Sturmian bounds for Li₂HeH₂⁹⁺ as a piece of the body-centred cubic lattice

Nuclei 1–5, of charges 3, 1, 2, 3, 1, are fixed at (0,2,1), (1,1,0), (1,1,2), (2,0,1) and (2,2,3), in units of 0.8/√3. An electron in ℝ³, at distances r₁, …, r₅ from them, has H = −½Δ − 3/r₁ − 1/r₂ − 2/r₃ − 3/r₄ − 1/r₅ in atomic units. We enclose its ground energy E.

Bounds are rounded outwards (lower ones down, upper ones up), and the ratios Mv/v up for E's lower bound and down for its upper one. Gaps and percentages of −E come from the printed bounds.

The point group Cs makes the sites within {1,4} equivalent. The table gives the distances Rᵢⱼ, the potential of the other charges Zⱼ, and ⟨H⟩ (rounded up) in each nucleus's own 1s orbital. Distances, overlaps and matrices are shown rounded, but used unrounded.
site | to 1 | to 2 | to 3 | to 4 | to 5 | Σ Zⱼ/Rᵢⱼ | 1s energy
1 | 0 | 0.8 | 0.8 | 1.31 | 1.31 | 6.81 | −11.2
2 | 0.8 | 0 | 0.924 | 0.8 | 1.53 | 10.3 | −7.35
3 | 0.8 | 0.924 | 0 | 0.8 | 0.8 | 9.83 | −10.8
5 | 1.31 | 1.53 | 0.8 | 1.31 | 0 | 7.75 | −6.48
Site 1 gives E ≤ −11.2, and merging all 10 units of charge gives E ≥ −50.

In the inner product of −½Δ + k²/2, k/rᵢ = Σₙ Pᵢₙ/n, where Pᵢₙ projects on the n² Sturmians of shell n about site i (hydrogen orbitals, all with exponent k). So H ≥ −k²/2 exactly when K = Σ ZᵢPᵢₙ/n is at most k (Birman–Schwinger). Past shell N, replacing 1/n by 1/(N+1) raises K and gives a lower bound on E, while replacing it by 0 gives an upper bound. As Σₙ Pᵢₙ = 1, either leaves a finite matrix.

For N = 1, K ≤ 5 + ½Σ ZᵢPᵢ₁, and that sum's nonzero eigenvalues are those of Mᵢⱼ = S(Rᵢⱼ)Zⱼ, with the overlap S(R) = (1+kR)e^(−kR). For a positive v, the top one lies between the least and greatest (Mv)ᵢ/vᵢ (Collatz–Wielandt). At k = 6.6, S(0.8) = 0.032, S(0.924) = 0.016, S(1.31) = 0.0017 and the rest are under 0.0005. Here are M, with its columns summed over equivalent sites, and a v:
M | 1,4 | 2 | 3 | 5 | v | Mv/v
1 | 3.005 | 0.032 | 0.064 | 0.002 | 1 | 3.103
2 | 0.192 | 1 | 0.032 | <0.001 | 1 | 1.225
3 | 0.192 | 0.016 | 2 | 0.032 | 1 | 2.240
5 | 0.010 | <0.001 | 0.064 | 1 | 1 | 1.075
So K ≤ 5 + 3.103/2 ≤ 6.6, and E ≥ −21.78.
For the upper bound, K ≥ Σ ZᵢPᵢ₁. At k = 3.6, S(0.8) = 0.218, S(0.924) = 0.156, S(1.31) = 0.052 and S(1.53) = 0.026. Here are M, with its columns summed over equivalent sites, and a v:
M | 1,4 | 2 | 3 | 5 | v | Mv/v
1 | 3.155 | 0.218 | 0.436 | 0.052 | 4 | 3.603
2 | 1.307 | 1 | 0.311 | 0.026 | 2 | 4.093
3 | 1.307 | 0.156 | 2 | 0.218 | 3 | 3.918
5 | 0.310 | 0.026 | 0.436 | 1 | 1 | 3.600
So K reaches 3.600 ≥ 3.6, and E ≤ −6.48.

More shells, with k tuned, give these bounds in interval arithmetic. Only functions invariant under Cs are needed, as the ground state is positive.
N | functions | tail 10/(N+1) | lower | upper | gap/(−E) | time
1 | 4 | 5 | −21.2 | −6.6 | 115% | 20 ms
2 | 17 | 10/3 | −15.0 | −9.3 | 45% | 10 ms
3 | 44 | 5/2 | −13.4 | −11.4 | 16% | 20 ms
4 | 90 | 2 | −12.96 | −12.29 | 5.3% | 20 ms
6 | 259 | 10/7 | −12.79 | −12.58 | 1.7% | 50 ms
8 | 564 | 10/9 | −12.742 | −12.646 | 0.76% | 0.2 s
12 | 1742 | 10/13 | −12.719 | −12.685 | 0.27% | 2.9 s
From N = 8 to 12 the gap falls like N^−2.6. The upper bound passes site 1's −11.2 by N = 3. An uncertified Ritz calculation in 278 Gaussians gives −12.706.

A cut only misprices the weight beyond it. Here, uncertified, are the N = 12 trial state's weights ⟨Pᵢₙ⟩ in percent, the Gaussians' ⟨1/rᵢ⟩ = −∂E/∂Zᵢ, and the same derivative of the N = 2 lower bound.
site | n=1 | 2 | 3 | 4 | 5 | 6 | n>6 | ⟨1/rᵢ⟩ | at N=2
1 | 27.3 | 23.3 | 23.7 | 14.8 | 4.8 | 1.9 | 4.2 | 1.73 | 3.09
2 | 10.7 | 33.8 | 36.9 | 11.5 | 2.3 | 1.3 | 3.5 | 1.44 | 1.79
3 | 32.2 | 36.2 | 19.9 | 6.0 | 2.1 | 1.0 | 2.6 | 1.95 | 2.01
5 | 1.3 | 9.4 | 29.1 | 34.9 | 13.9 | 3.1 | 8.3 | 0.937 | 1.60
So ⟨−½Δ⟩ ≈ −12.71 + 6×1.73 + 1.44 + 2×1.95 + 0.937 ≈ 3.9. Cutting only some sites from 8 shells to 2 drops the lower bound from −12.75 to −13.62 for {1,4} (6.9% of −E), −13.01 for {5} (2.0%), −12.89 for {3} (1.1%) and −12.84 for {2} (0.71%).

Changing the charge of {1,4}, at N = 8:
charge | E
0.75 | [−6.098, −6.080]
1.5 | [−8.096, −8.073]
2.25 | [−10.287, −10.246]
3 | [−12.742, −12.646]
3.75 | [−15.61, −15.35]
4.5 | [−19.07, −18.47]
E is concave in it, with slope −2⟨1/r₁⟩. So the chords from 3 to 2.25 and 3.75 prove 1.5 ≤ ⟨1/r₁⟩ ≤ 1.98.